The curvature of the energy in N for the Bose–Hubbard model on a star with five arms

The bonds ⟨ij⟩ are 1–2, 1–3, 1–4, 1–5, 1–6. N bosons have H = −Σ t(bᵢ†bⱼ + bⱼ†bᵢ) + Σ U nᵢ(nᵢ − 1)/2. With E(N) the lowest eigenvalue, is G = E(N + 1) + E(N − 1) − 2E(N) positive?
  (a) N = 2; t = 1; U = 3
  (b) N = 2; t = 2; U = 3

Bounds are rounded outwards (lower ones down, upper ones up). Percentages come from the rounded numbers as printed.

(a) Take N = 1. Use the symmetric wavefunction ψ of the N positions, labelled by the sites' occupations. A hop from a site with n bosons then carries a factor n. No off-diagonal element is positive, so by Perron–Frobenius some ground state is nonnegative and has every symmetry. Up to the site permutations (2 3 4 5 6) and (2 3), the amplitudes (with their weights) are ψ₁ on 100000 (1), ψ₂ on 010000 (5). The weight w counts the configurations that share an amplitude, times N!/Π nᵢ!. H is symmetric for the squared norm Σ wψ², and ⟨H⟩ = Σ wψ(Hψ)/Σ wψ². On the amplitudes, H acts as
  (Hψ)₁ = −5ψ₂
  (Hψ)₂ = −ψ₁
For any positive ψ, the lowest level is a weighted average of the entry-by-entry ratios Hψ/ψ, as the overlap of ψ with that nonnegative ground state shows. So the least ratio is a lower bound (Barta), while ⟨H⟩ is an upper bound. ψ = (38, 17) gives Hψ = (−85, −38), with ratios of about −2.24, −2.24. The least gives E(1) ≥ −85/38 ≥ −2.2369, and ⟨H⟩ = (−3230 − 3230)/(1444 + 1445) = −6460/2889 ≤ −2.2360.

Take N = 2. The amplitudes (with their weights) are ψ₁ on 200000 (1), ψ₂ on 110000 (10), ψ₃ on 020000 (5), ψ₄ on 011000 (20). Now
  (Hψ)₁ = 3ψ₁ − 10ψ₂
  (Hψ)₂ = −ψ₁ − ψ₃ − 4ψ₄
  (Hψ)₃ = −2ψ₂ + 3ψ₃
  (Hψ)₄ = −2ψ₂
ψ = (40, 27, 8, 14) gives Hψ = (−150, −104, −30, −54), with ratios of about −3.75, −3.85, −3.75, −3.86. The least gives E(2) ≥ −27/7 ≥ −3.8572, and ⟨H⟩ = (−6000 − 28080 − 1200 − 15120)/(1600 + 7290 + 320 + 3920) = −5040/1313 ≤ −3.8385.

Take N = 3. The amplitudes (with their weights) are ψ₁ on 300000 (1), ψ₂ on 210000 (15), ψ₃ on 120000 (15), ψ₄ on 111000 (60), ψ₅ on 030000 (5), ψ₆ on 021000 (60), ψ₇ on 011100 (60). Now
  (Hψ)₁ = 9ψ₁ − 15ψ₂
  (Hψ)₂ = −ψ₁ + 3ψ₂ − 2ψ₃ − 8ψ₄
  (Hψ)₃ = −2ψ₂ + 3ψ₃ − ψ₅ − 4ψ₆
  (Hψ)₄ = −2ψ₂ − 2ψ₆ − 3ψ₇
  (Hψ)₅ = −3ψ₃ + 9ψ₅
  (Hψ)₆ = −ψ₃ − 2ψ₄ + 3ψ₆
  (Hψ)₇ = −3ψ₄
ψ = (38, 35, 14, 27, 3, 9, 16) gives Hψ = (−183, −177, −67, −136, −15, −41, −81), with ratios of about −4.82, −5.06, −4.79, −5.04, −5, −4.56, −5.06. The least gives E(3) ≥ −81/16 = −5.0625, and ⟨H⟩ = (−6954 − 92925 − 14070 − 220320 − 225 − 22140 − 77760)/(1444 + 18375 + 2940 + 43740 + 45 + 4860 + 15360) ≤ −5.0066.

Hence G ≥ −5.0625 − 2.2369 − 2·(−3.8385) = 0.3776 and G ≤ −5.0066 − 2.236 − 2·(−3.8572) = 0.4718, a range of 22% of the uncertified numerical value 0.433. So G > 0, and at any chemical potential μ strictly between −1.6016 and −1.224, E − μN is lower at N = 2 than at 1 or 3.

(b) Take N = 1. Up to the site permutations (2 3 4 5 6) and (2 3), the amplitudes (with their weights) are ψ₁ on 100000 (1), ψ₂ on 010000 (5). Now
  (Hψ)₁ = −10ψ₂
  (Hψ)₂ = −2ψ₁
ψ = (38, 17) gives Hψ = (−170, −76), with ratios of about −4.47, −4.47. The least gives E(1) ≥ −85/19 ≥ −4.4737, and ⟨H⟩ = (−6460 − 6460)/(1444 + 1445) ≤ −4.4721.

Take N = 2. The amplitudes (with their weights) are ψ₁ on 200000 (1), ψ₂ on 110000 (10), ψ₃ on 020000 (5), ψ₄ on 011000 (20). Now
  (Hψ)₁ = 3ψ₁ − 20ψ₂
  (Hψ)₂ = −2ψ₁ − 2ψ₃ − 8ψ₄
  (Hψ)₃ = −4ψ₂ + 3ψ₃
  (Hψ)₄ = −4ψ₂
ψ = (39, 22, 8, 11) gives Hψ = (−323, −182, −64, −88), with ratios of about −8.28, −8.27, −8, −8. The least gives E(2) ≥ −323/39 ≥ −8.2821, and ⟨H⟩ = (−12597 − 40040 − 2560 − 19360)/(1521 + 4840 + 320 + 2420) ≤ −8.1921.

Take N = 3. The amplitudes (with their weights) are ψ₁ on 300000 (1), ψ₂ on 210000 (15), ψ₃ on 120000 (15), ψ₄ on 111000 (60), ψ₅ on 030000 (5), ψ₆ on 021000 (60), ψ₇ on 011100 (60). Now
  (Hψ)₁ = 9ψ₁ − 30ψ₂
  (Hψ)₂ = −2ψ₁ + 3ψ₂ − 4ψ₃ − 16ψ₄
  (Hψ)₃ = −4ψ₂ + 3ψ₃ − 2ψ₅ − 8ψ₆
  (Hψ)₄ = −4ψ₂ − 4ψ₆ − 6ψ₇
  (Hψ)₅ = −6ψ₃ + 9ψ₅
  (Hψ)₆ = −2ψ₃ − 4ψ₄ + 3ψ₆
  (Hψ)₇ = −6ψ₄
ψ = (37, 25, 11, 15, 4, 6, 8) gives Hψ = (−417, −283, −123, −172, −30, −64, −90), with ratios of about −11.27, −11.32, −11.18, −11.47, −7.5, −10.67, −11.25. The least gives E(3) ≥ −172/15 ≥ −11.4667, and ⟨H⟩ = (−15429 − 106125 − 20295 − 154800 − 600 − 23040 − 43200)/(1369 + 9375 + 1815 + 13500 + 80 + 2160 + 3840) ≤ −11.3099.

Hence G ≥ −11.4667 − 4.4737 − 2·(−8.1921) = 0.4438 and G ≤ −11.3099 − 4.4721 − 2·(−8.2821) = 0.7822, a range of 56% of the numerical value 0.600. So G > 0, and at any chemical potential μ strictly between −3.7184 and −3.2746, E − μN is lower at N = 2 than at 1 or 3.